Casimir bounds for Fe₈ as a singly bridged double cubane

Sites 1…5 are Fe²⁺ (s = 2); sites 6, 7, 8 are Fe³⁺ (s = 5/2). H = Σ J Sᵢ·Sⱼ over 13 bonds (model values, cm⁻¹):
J = 60 on 6–7, 6–8, 7–8
J = 10 on 5–6, 5–7, 5–8
J = 4 on 1–2, 1–3, 1–4, 2–3, 2–4, 3–4
J = −2 on 4–5
Bound E₀, the lowest of its 675,000 energies, by splitting H into solvable pieces.

Bounds are rounded outwards (lower ones down, upper ones up). Gaps, the slack and its shares come from the printed numbers.

If H is a sum of pieces, E₀ is at least the sum of their lowest eigenvalues. S(A) sums the spins on the sites A, so S(A)² = Σ s(s+1) + 2Σ Sᵢ·Sⱼ. Two such spins of sizes a and b, coupled to c (written a ⊗ b → c), have S(A)·S(B) = [c(c+1) − a(a+1) − b(b+1)]/2. Images are under the 36 symmetries generated by (7 8), (6 7), (2 3) and (1 2).

Minimizing each bond, E₀ ≥ −6×4×2×(2 + 1) − 2×2×2 − 3×10×2×(5/2 + 1) − 3×60×(5/2)×(5/2 + 1) = −1937. That would need S₆·S(5,7,8) = −7 − 2×8.75 = −24.5, below its minimum −20.

A star is a site with some of its neighbours. A linear program shares the couplings among stars:
  2 S₁·S(2,3,4) ≥ −2×2×(6 + 1) = −28; likewise S₂·S(1,3,4) and S₃·S(1,2,4)
  2 S₄·S(1,2,3) ≥ −2×2×(6 + 1) = −28
  10 S₆·S(5,7,8) ≥ −10×(5/2)×(7 + 1) = −200; likewise S₇·S(5,6,8) and S₈·S(5,6,7)
  20 S₆·S(7,8) ≥ −20×(5/2)×(5 + 1) = −300; likewise S₇·S(6,8) and S₈·S(6,7)
  −2 S₄·S₅ ≥ −2×2×2 = −8
Pairs in several pieces get their full J: 2×2 = 4 on 1–2, 1–4; 2×20 + 2×10 = 60 on 6–7 (and pairs equivalent by symmetry). So E₀ ≥ −3×28 − 28 − 3×200 − 3×300 − 8 = −1620. No weights do better: ⟨Sᵢ·Sⱼ⟩ = −14/3 on 1–2, 1–3, 1–4, 2–3, 2–4, 3–4; 4 on 4–5; −5 on 5–6, 5–7, 5–8; −7.5 on 6–7, 6–8, 7–8 obeys all such inequalities at this energy. But it makes S(5,6,7,8)² = 32.25 + 2×(−3×5 − 3×7.5) = −42.75, below its minimum 0.75.

Adding triangles and tetrahedra:
  2 S(1,2,3,4)² ≥ 0
  5 S(5,6,7,8)² ≥ 5×(1/2)×(3/2) = 3.75
  25 S(6,7,8)² ≥ 25×(1/2)×(3/2) = 18.75
  −2 S₄·S₅ ≥ −2×2×2 = −8
Pairs in several pieces get their full J: 50 + 10 = 60 on 6–7. Subtract the squares' s(s+1) terms, 13×6 + 90×8.75 = 865.5. So E₀ ≥ 3.75 + 18.75 − 8 − 865.5 = −851. Bicliques such as S(1,2)·S(3,4) gain nothing.

S(A)², S(B)² and S(A)·S(B) commute, so mixed pieces are solvable too, bonded or not:
  2 S(1,2,3,4)² ≥ 0
  10 S₅·S(6,7,8) + 30 S(6,7,8)² is least at 2 ⊗ 1/2 → 3/2: 10×(−1.5) + 30×0.75 = 7.5
  −2 S₄·S₅ ≥ −2×2×2 = −8
Subtract the squares' s(s+1) terms, 8×6 + 90×8.75 = 835.5. So E₀ ≥ 7.5 − 8 − 835.5 = −836.

Any state's mean energy bounds E₀ from above. A collinear state with 2, 4, 5, 6 down frustrates 1–3, 2–4, 5–6, 7–8 and gives −2×375 − 2×50 − 4×16 − 8 + 2×16 + 50 + 375 = −465. In a coupled state Sᵢ acts as gᵢS(A) (projection theorem), with g = 1 at first. Joining A to B adds the energy K times the product S(A)·S(B), where K = Σ J gᵢgⱼ over the bonds between them:
  Align S(2,3) to 4: g = 1/2, inner bonds 4×4 = 16.
  S₇ with S₈, 5/2 ⊗ 5/2 → 3: product (12 − 8.75 − 8.75)/2 = −2.75, K = 60, energy −165; g scales by 1/2 and 1/2.
  S₆ with S(7,8), 5/2 ⊗ 3 → 1/2: product (0.75 − 8.75 − 12)/2 = −10, K = 2×60×(1/2) = 60, energy −600; g scales by (8.75 − 10)/0.75 = −5/3 and 8/3.
  S₅ with S(6,7,8), 2 ⊗ 1/2 → 3/2: product (3.75 − 6 − 0.75)/2 = −1.5, K = 10×(−5/3) + 2×10×(4/3) = 10, energy −15; g scales by (6 − 1.5)/3.75 = 6/5 and −1/5.
  S₄ with S(5,6,7,8), 2 ⊗ 3/2 → 7/2: product (15.75 − 6 − 3.75)/2 = 3, K = −2×(6/5) = −2.4, energy −7.2; g scales by (6 + 3)/15.75 = 4/7 and 3/7.
  S₁ with S(2,3), 2 ⊗ 4 → 2: product (6 − 6 − 20)/2 = −10, K = 2×4×(1/2) = 4, energy −40; g scales by (6 − 10)/6 = −2/3 and 5/3.
  S(1,2,3) with S(4…8), 2 ⊗ 7/2 → 3/2: product (3.75 − 6 − 15.75)/2 = −9, K = 4×(−2/3)×(4/7) + 2×4×(4/7)×(5/6) = 16/7, energy −144/7.
So E₀ ≤ 16 − 165 − 600 − 15 − 7.2 − 40 − 144/7 = −29112/35, with S = 3/2.

method | certified E₀ | relative gap to −833.02
13 bonds | ≥ −1937.00 | 133%
+ 46 stars | ≥ −1620.00 | 94%
+ 10 triangles and tetrahedra | ≥ −851.00 | 2.2%
+ 6 bicliques | ≥ −851.00 | 2.2%
3 pieces as above | ≥ −836.00 | 0.36%
SDP, ⟨O†O⟩ ≥ 0 for O linear in the spins (8 moments, <0.1 s) | ≥ −852.51 | 2.3%
SDP, O quadratic (65 moments, <0.1 s) | ≥ −841.05 | 0.96%
collinear | ≤ −465.00 | 44%
coupled | ≤ −831.77 | 0.15%
matrix-product state (16 multiplets kept, S = 3/2, 1 s) | ≤ −833.02 | 0

Uncertified ⟨Sᵢ·Sⱼ⟩, averaged over images, in the matrix-product state (coupled state in brackets): −2.00 (−2.00) on 1–2, −1.86 (−1.71) on 1–4, 3.40 (3.60) on 4–5, −0.50 (−0.50) on 5–6, −4.25 (−4.25) on 6–7. The last split's slack, −833.02 + 836 = 2.98, divides among its pieces by how far their means in that state (from unrounded correlations) exceed their minima:
piece | mean | minimum | share with images
2 S(1,2,3,4)² | 1.66 | 0 | 56%
−2 S₄·S₅ | −6.8 | −8 | 40%
10 S₅·S(6,7,8) + 30 S(6,7,8)² | 7.61 | 7.5 | 4%